One electron on the bare nuclei of CH₆OSi₂ (SMILES O=C([SiH3])[SiH3])

The 10 nuclei of CH₆OSi₂ are fixed by this idealized Z-matrix, in bohr and degrees:
O1
C2 O1 2.3
Si3 C2 3.5 O1 122
Si4 C2 3.5 O1 122 Si3 180
H5 Si3 2.8 C2 111 O1 −120
H6 Si3 2.8 C2 111 O1 120
H7 Si3 2.8 C2 113 O1 0
H8 Si4 2.8 C2 111 O1 −120
H9 Si4 2.8 C2 113 O1 0
H10 Si4 2.8 C2 111 O1 120
One nonrelativistic electron in ℝ³ has H = −½Δ − Σ Zᵢ/rᵢ in atomic units. We enclose the deepest levels of this ion, CH₆OSi₂⁴⁷⁺.

Bounds are rounded outwards (lower ones down, upper ones up). Percentages come from the printed numbers.

Near a nucleus Z, the other 9 attract by Φ + U₁ + U₂ + …, where the multipole Uₗ has the angular mean square (Mₗrˡ)²/(2l+1), so M₁ is the field. Its 1s level should be near e = −Z²/2 − Φ. Distances are shown rounded, but all sums use them unrounded.
O1: Φ = 6/2.3 + 2×14/5.11 + 4×1/6.96 + 2×1/5.85 ≈ 9.009, so e ≈ −41.009. The fields, 1.1 from C2, 0.54 from Si3, 0.54 from Si4, 0.029 from H7 and 5 more, combine to M₁ = 2.10; M₂ = 0.605 and M₃ = 0.220.
Si3 and Si4: Φ = 8/5.11 + 6/3.5 + 14/5.94 + 3×1/2.8 + 2×1/6.71 + 1/8.39 ≈ 7.128, so e ≈ −105.128. The fields at Si3, 0.49 from C2, 0.40 from Si4, 0.31 from O1, 0.13 from H5 and 5 more, combine to M₁ = 1.02; M₂ = 0.191 and M₃ = 0.077.

Cutting space into disjoint balls and their exterior, with Neumann conditions, lowers every level. For a nucleus alone in a ball of radius d, the slopes of hydrogen's regular s and p solutions at Zd give floors, in units of Z²: Si (d = 1) has its first two levels above −0.501×196 and −0.127×196; O (d = 1) has its first two levels above −0.501×64 and −0.159×64; C (d = 0.7) has no level under −0.522×36; H (d = 0.6) has no level under −2.557. In C2's ball the others attract by at most Σ Z/(distance − 0.7) ≈ 8/1.6 + 2×14/2.8 + 4×1/4.51 + 2×1/4.57, which rounds up to 16.4. The exterior's potential is harmonic, so it is lowest on some ball's surface. For each ball, here are that attraction, the floors under its first two levels, and the floor under the potential on its surface.
ball | others | first | second | surface
O1 | 12.6 | −44.7 | −22.8 | −20.6
C2 | 16.4 | −35.2 | – | −25.0
Si3, Si4 | 9.4 | −107.6 | −34.3 | −23.4
H5 (the worst H) | 12.2 | −14.8 | – | −13.9
So at most 3 levels lie under ρ = −35.2, set by C2's first level, and the ground energy is at least −107.6, against −1152 for the united atom. The balls tried give no ρ a full hartree above the 1s levels of C, so those aren't enclosed.

With that count, Temple's lower bound lies about σ²/(−35.2 − e) under the energy of a trial function with variance σ². A plain 1s has σ² ≈ M₁²/Z² + 9M₂²/2Z⁴ + 45M₃²/Z⁶. The factor 1 + Σ Uₗ(1/(lZ²) + r/((l+1)Z)), over l ≤ L, cancels those multipoles and gains about 9M₁²/4Z⁴ + 15M₂²/2Z⁶ + 525M₃²/8Z⁸.
O1: σ² ≈ 2.10²/64 + 0.605²/910 + 0.220²/5825 ≈ 0.069, and with every remainder bounded it is at most 0.070, costing 0.070/5.81 = 0.012. Polarizing gains 0.0024 + 1.0×10⁻⁵ + 1.9×10⁻⁷, and leaves σ² ≤ 0.00064, 6.1×10⁻⁵, 4.8×10⁻⁵ for L = 1, 2, 3.
Si3 and Si4: σ² ≈ 1.02²/196 + 0.191²/8537 + 0.077²/167323 ≈ 0.0053, and with every remainder bounded it is at most 0.0054, costing 0.0054/69.9 = 7.7×10⁻⁵. Polarizing gains 6.1×10⁻⁵ + 3.6×10⁻⁸ + 2.6×10⁻¹⁰, and leaves σ² ≤ 4.8×10⁻⁶, 6.5×10⁻⁸, 2.7×10⁻⁸ for L = 1, 2, 3.

Lehmann's method treats the 3 functions together: if (H−λ)(H−ρ) is negative on the span of m of them, m levels lie between λ and ρ. Terms between sites are bounded by Cauchy–Schwarz. This and Ritz's upper bounds take 0.3 s of interval arithmetic. The table has each level's enclosure without polarization, its widths before rounding as L grows, and the best enclosure.
level | near | L=0 | widths at L=1, 2, 3 | best | width/Φ
1 | Si3/Si4 | [−105.128450, −105.128373] | 7×10⁻⁸, 9×10⁻¹⁰, 3×10⁻¹⁰ | [−105.128434682, −105.128434681] | 1×10⁻⁸%
2 | Si3/Si4 | [−105.128450, −105.128373] | 7×10⁻⁸, 9×10⁻¹⁰, 3×10⁻¹⁰ | [−105.128434682, −105.128434681] | 1×10⁻⁸%
3 | O1 | [−41.021, −41.008] | 0.0001, 9×10⁻⁶, 7×10⁻⁶ | [−41.011410, −41.011401] | 0.0001%

Si3 and Si4, 5.94 apart, have an element of H − e of at most 4×10⁻¹⁶ between their functions. Levels 1 and 2 aren't resolved, and differ by at most 1.0×10⁻⁹. To more digits O1's e is in [−41.0089552, −41.0089551], so level 3 lies between 0.00244 and 0.00246 below it. The balls' −107.6 was 2.4% too low.